Anticommutation bounds for Ising bonds with mixed axes in a field on a 10-site fragment of the face-centred cubic lattice

With Pauli matrices X, Y, Z on 10 sites, H is the sum of
−3XᵢXⱼ on i–j = 1–3, 1–4, 2–3, 2–4, 2–6, 5–9, 8–9, 8–10
−ZᵢZⱼ on i–j = 2–5, 3–4, 3–6, 4–6, 5–6, 5–7, 5–8, 6–9, 7–8, 7–9, 7–10
−Zᵢ on every site
Bound its lowest eigenvalue E₀.

Bounds, including those on the stars' eigenvalues, are rounded outwards (lower ones down, upper ones up). Percentages come from the printed bounds.

The 29 terms alone give E₀ ≥ −8×3 − 21×1 = −45. If strings P anticommute in pairs, (Σ cP)² = Σ c². Split H into such groups, and add up their minima:
  −3X₁X₃ − Z₁ ≥ −√10
  −3X₁X₄ − Z₃Z₄ ≥ −√10
  −3X₂X₃ − Z₃Z₆ ≥ −√10
  −3X₂X₄ − Z₂Z₅ ≥ −√10
  −3X₂X₆ − Z₆ ≥ −√10
  −3X₅X₉ − Z₅Z₇ ≥ −√10
  −3X₈X₉ − Z₇Z₉ ≥ −√10
  −3X₈X₁₀ − Z₇Z₁₀ ≥ −√10
  the 13 terms left, one by one, ≥ −13
So E₀ ≥ −8×√10 − 13×1 ≥ −38.299.

Halving some terms between two groups does better:
  −1.5X₁X₃ − Z₃Z₄ ≥ −√3.25
  −1.5X₁X₃ − Z₃ ≥ −√3.25
  −1.5X₁X₄ − Z₄Z₆ ≥ −√3.25
  −1.5X₁X₄ − Z₁ ≥ −√3.25
  −1.5X₂X₃ − Z₃Z₆ ≥ −√3.25
  −1.5X₂X₃ − Z₂ ≥ −√3.25
  −1.5X₂X₄ − Z₂Z₅ ≥ −√3.25
  −1.5X₂X₄ − Z₄ ≥ −√3.25
  −1.5X₂X₆ − Z₅Z₆ ≥ −√3.25
  −1.5X₂X₆ − Z₆Z₉ ≥ −√3.25
  −1.5X₅X₉ − Z₅ ≥ −√3.25
  −1.5X₅X₉ − Z₉ ≥ −√3.25
  −1.5X₈X₉ − Z₇Z₉ ≥ −√3.25
  −1.5X₈X₉ − Z₈ ≥ −√3.25
  −1.5X₈X₁₀ − Z₅Z₈ ≥ −√3.25
  −1.5X₈X₁₀ − Z₇Z₈ ≥ −√3.25
  the 5 terms left, one by one, ≥ −5
So E₀ ≥ −16×√3.25 − 5×1 ≥ −33.845.

Or split H into stars, each with the field on a site and half of each of its bonds. Their lowest eigenvalues are at least −3.163 for {1}, −4.744 for {2}, −3.606 for {3,4,8,9}, −3.355 for {5,6}, −3 for {7} and −2.122 for {10}, so E₀ ≥ −34.163.

From above, take a stabilizer state with Z₅ = Z₆ = Z₇ = Z₈ = Z₉ = Z₁₀ = X₁X₃ = X₁X₄ = X₂X₃ = +1. Then X₂X₄ = X₁X₃·X₁X₄·X₂X₃ = +1, Z₅Z₆ = Z₅·Z₆ = +1, Z₅Z₇ = Z₅·Z₇ = +1, Z₅Z₈ = Z₅·Z₈ = +1, Z₆Z₉ = Z₆·Z₉ = +1, Z₇Z₈ = Z₇·Z₈ = +1, Z₇Z₉ = Z₇·Z₉ = +1 and Z₇Z₁₀ = Z₇·Z₁₀ = +1. The other 12 terms average 0, as each anticommutes with one of these (X₂X₆ with Z₆, X₅X₉ with Z₅, X₈X₉ with Z₈, X₈X₁₀ with Z₈, Z₂Z₅ with X₂X₃, Z₃Z₄ with X₁X₃, Z₃Z₆ with X₁X₃, Z₄Z₆ with X₁X₄, …). So E₀ ≤ −4×3 − 13×1 = −25.

Diagonalization certifies −29.87697 ≤ E₀ ≤ −29.87696. Relative to that upper bound, the groups are 13% off, the stars 14% and the stabilizer state 16%. A moment bound minimizes ⟨H⟩ requiring only ⟨O†O⟩ ≥ 0, for O in the span of 1 and:
  the 30 single Paulis (72 moments after symmetry): E₀ ≥ −36.685, 23% off
  the 29 terms, knowing only which anticommute (Lovász): E₀ ≥ −32.393, 8.4% off
  the terms, with their true products (234 moments): E₀ ≥ −31.346, 4.9% off
  + all strings on a site or bond (854 moments, 0.6 s): E₀ ≥ −29.8818, 0.016% off
  + products of touching terms (1289 moments, 1 s): E₀ ≥ −29.8775, 0.0018% off
  + products of any two terms (4288 moments, 44 s): E₀ ≥ −29.8770, <0.001% off

Uncertified means of each type of term:
term | Lovász | last relaxation | a ground state
XX | 0.769 | 0.736 | 0.736
ZZ | 0.652 | 0.554 | 0.554
Z | 0.675 | 0.612 | 0.612